Onsager's bound for 32 ions in an anisotropic harmonic trap

32 classical point ions move in three dimensions: 20 of kind A (charge q = 1) and 12 of kind B (charge q = 3). A pair at distance r has the energy qq′/r, and the trap gives each particle q(x² + 2y² + 2z²)/2. Enclose the lowest energy E₀.

Bounds are rounded outwards (lower ones down, upper ones up), and the balanced spring constants down. Gaps come from the printed bounds.

Onsager's idea is to smear each charge over a ball of radius a. By Newton's theorem that can only lower the repulsions, and it adds the self-energy 3q²/(5a). The result is a charged fluid, whose energy is convex in its density, so it can't lie below the fluid's equilibrium.

The fluid. A uniform ellipsoid with charge Q = 56 cancels the trap if its semi-axes have the product 3Q/5 = 168/5 and its depolarizing factors are 1/5, 2/5 and 2/5. The semi-axes X, Y, Z = 4.6828, 2.67866, 2.67866 balance spring constants of 0.99999, 1.99999, 1.99999, just below the true ones, which keeps the bound valid. Its energy is 0.9Q² R_F(X², Y², Z²) = 2822.4 × 0.301365 ≈ 850.57, with Carlson's elliptic integral.

Smearing also raises a particle's trap energy by (1/2)qa². The two costs are least at a³ = (3/5)q, when the ball has the fluid's density, and then total 0.9q²/a. The table uses the unrounded a.
kind | a | cost each | cost in all
A | 0.8434 | 1.06707 | 21.34
B | 1.2164 | 6.65877 | 79.91
Subtracting 101.25 gives E₀ ≥ 749.32.

The best of 300 numerical descents gives 749.32 ≤ E₀ ≤ 750.87. Smearing adds 13.50 to each of its second moments Σqx², which the table compares with the fluid's.
axis | fluid's edge | farthest particle | fluid's moment | crystal's | smeared crystal's
x | 4.68 | 4.11 | 245.6 | 230.7 | 244.2
y | 2.68 | 1.87 | 80.36 | 67.31 | 80.81
z | 2.68 | 1.95 | 80.36 | 67.65 | 81.15

Overlapping balls account for 10.5% of the gap (uncertified, from unrounded values): 21 AA pairs within 1.69, the closest at 1.38 (0.8%); 59 AB pairs within 2.06, the closest at 1.67 (5.3%) and 22 BB pairs within 2.43, the closest at 1.98 (4.4%). The rest is the smeared crystal's energy above the fluid's. Relative to the correlation energy, 99.70, by which the crystal undercuts the 850.57 of the fluid, the gap is 1.6%. Other shapes, each at its best size, do no better:
smearing | lower bound | gap
hollow spheres | 744.27 | 6.6%
Gaussian clouds | 745.89 | 5.0%
balls of one radius, 1.111 | 746.88 | 4.0%

By the virial theorem the trap holds a third of E₀, so in any ground state its energy is between 249.77 and 250.29.